Magnetization steps of spins 1/2 on a polyhedron of 3 triangles, 6 quadrilaterals and 3 pentagons

All 14 sites have spin s = 1/2. H = Σ J Sᵢ·Sⱼ over 24 bonds:
J = 1 on the path 1–2–…–14, 1–4, 1–6, 2–7, 3–10, 5–9, 8–10, 8–14, 9–13, 11–13, 11–14, 12–14
Bound the lowest energy E(S) of each total spin. With M the total Sᶻ, which M are provably the ground state's in H − hM?

Bounds on E(S) are rounded outwards (lower ones down, upper ones up), and the largest ε is rounded up. Gaps, steps and percentages come from the printed numbers.

The polarized state has E(7) = 24×0.25 = 6. A magnon Σ uᵢS⁻ᵢ lowers this by ε if εuᵢ = Σⱼ J sⱼ(uᵢ − uⱼ). Here Σⱼ J sⱼ is 1.5 on {1…7,12} and 2 on {8,9,10,11,13,14}, which leads to ε(ε − 1)(ε⁴ − 7ε³ + (33/2)ε² − (57/4)ε + 21/8)(ε⁴ − 8ε³ + (91/4)ε² − 27ε + 177/16)² = 0. The largest ε is the top root of ε⁴ − 8ε³ + (91/4)ε² − 27ε + 177/16, just under 3.0945 (2-fold). Magnons are bosons whose hard cores and SᶻSᶻ repulsion (J > 0) only raise the energy, so E(7 − k) ≥ 6 − 3.0945k, and ε is the saturation field.

For S = 2, split H − 1.5M into solvable pieces, whose minima add up to a lower bound. S(A) sums the spins on the sites A, and a ⊗ b → c gives the sizes of two spins and of their sum. M′ is a piece's own M:
  0.15 S₂·S₃ − 0.15M′ is least at 1/2 ⊗ 1/2 → 0: 0.15×(−0.75) − 0.15×0 = −0.1125; likewise S₂·S₇, S₃·S₄, S₄·S₅, S₅·S₆ and S₆·S₇
  0.3 S₃·S₁₀ − 0.3M′ is least at 1/2 ⊗ 1/2 → 0: 0.3×(−0.75) − 0.3×0 = −0.225; likewise S₅·S₉ and S₇·S₈
  0.5 S₈·S₁₄ − 0.5M′ is least at 1/2 ⊗ 1/2 → 0: 0.5×(−0.75) − 0.5×0 = −0.375; likewise S₉·S₁₃ and S₁₀·S₁₁
  0.15 S₂·S(3,7) − 0.2M′ is least at 1/2 ⊗ 1 → 1/2: 0.15×(−1) − 0.2×(1/2) = −0.25; likewise S₄·S(3,5) and S₆·S(5,7)
  0.2 S₃·S(2,4,10) is least at 1/2 ⊗ 3/2 → 1: 0.2×(−1.25) = −0.25; likewise S₅·S(4,6,9) and S₇·S(2,6,8)
  0.25 S₈·S(7,14) is least at 1/2 ⊗ 1 → 1/2: 0.25×(−1) = −0.25; likewise S₉·S(5,13) and S₁₀·S(3,11)
  0.25 S₈·S(7,9,10,14) is least at 1/2 ⊗ 2 → 3/2: 0.25×(−1.5) = −0.375; likewise S₉·S(5,8,10,13) and S₁₀·S(3,8,9,11)
  0.25 S(8,9,10)² − 0.7M′ is least at spin 1/2: 0.25×0.75 − 0.7×(1/2) = −0.1625
  0.5 S(11,12,13,14)² − M′ is least at spin 0: 0.5×0 − 1×0 = 0
  0.5 S(1,3)·S(2,4) − 0.5M′ is least at 1 ⊗ 1 → 0: 0.5×(−2) − 0.5×0 = −1; likewise S(1,5)·S(4,6) and S(1,7)·S(2,6)
Bonds in several pieces get their full J: 2×0.5 = 1 on 1–2; 0.5 + 0.2 + 2×0.15 = 1 on 2–3; 0.3 + 2×0.25 + 0.2 = 1 on 3–10; 0.5 + 2×0.25 = 1 on 8–9, 8–14 (and bonds equivalent by symmetry). The pieces' fields total 3×0.5 = 1.5 on 1; 2×0.5 + 0.2 + 2×0.15 = 1.5 on 2, 4, 6; 0.5 + 0.3 + 2×0.2 + 2×0.15 = 1.5 on 3, 5, 7; 0.7 + 0.5 + 0.3 = 1.5 on 8, 9, 10; 1 + 0.5 = 1.5 on 11, 13, 14; 1 on 12. The field missing on single spins costs at most 0.5×(1/2) = 0.25. Subtract the squares' s(s+1) terms, 2.0625. The sum is −6×0.1125 − 3×0.225 − 3×0.375 − 3×0.25 − 3×0.25 − 3×0.25 − 3×0.375 − 0.1625 − 3×1 − 0.25 − 2.0625 = −11.325, so at M = S, E(S) ≥ −11.325 + 1.5S.

A moment bound minimizes ⟨H⟩ requiring only ⟨O†O⟩ ≥ 0 for spin polynomials O of a given degree (at degree 3, scalars and vectors on connected sites), and that S² acts as S(S+1) in the moments used. From degree 2 it also uses two facts about a sector's lowest state: ⟨[H, Sᵢ·Sⱼ×Sₖ]⟩ = 0, and ⟨[O, [H, O]]⟩ ≥ 0 for O = Σ c Sᵢ·Sⱼ. At S = 2 the sizes are 25 (<0.1 s), 587 (0.9 s) and 2042 (5 s) moments. Certified bounds on E(S), with the pieces retuned for each S:
S | multiplets | magnons ≥ | pieces ≥ | degree 1 ≥ | degree 2 ≥ | degree 3 ≥ | trial ≤
6 | 13 | 2.905 | 2.750 | −4.132 | 2.850 | 2.905 | 2.906
5 | 77 | −0.189 | −0.500 | −6.599 | −0.091 | 0.062 | 0.113
4 | 273 | −3.284 | −3.500 | −8.632 | −2.660 | −2.461 | −2.293
3 | 637 | −6.378 | −6.500 | −10.233 | −4.708 | −4.514 | −4.319
2 | 1001 | −9.473 | −8.322 | −11.403 | −6.218 | −6.044 | −5.856
1 | 1001 | −12.567 | −9.000 | −12.149 | −7.166 | −7.063 | −7.016
0 | 429 | −15.662 | −9.000 | −12.487 | −7.474 | −7.361 | −7.339

Relative to the spectrum's width, about 6 + 7.339 = 13.339, the worst gaps to the trial energies are 62% for magnons (at S = 0), 18% for pieces (at S = 2), 53% for degree 1 (at S = 6), 2.9% for degree 2 (at S = 3) and 1.5% for degree 3 (at S = 3).

M = S is lowest wherever its trial energy − hS is below the lower bound − hS′ of every other spin S′. That proves these steps below saturation:
  M = 0 between h = 0 and −7.063 + 7.339 = 0.276
  M = 1 between h = −7.016 + 7.361 = 0.345 and −6.044 + 7.016 = 0.972
  M = 2 between h = −5.856 + 7.063 = 1.207 and −4.514 + 5.856 = 1.342
  M = 3 between h = −4.319 + 6.044 = 1.725 and −2.461 + 4.319 = 1.858
  M = 4 between h = −2.293 + 4.514 = 2.221 and 0.062 + 2.293 = 2.355
  M = 5 between h = 0.113 + 2.461 = 2.574 and 2.905 − 0.113 = 2.792
  M = 6 between h = 2.906 − 0.062 = 2.844 and 6 − 2.906 = 3.094
The widest of these, at 1/7 of the full M, spans 20% of the saturation field.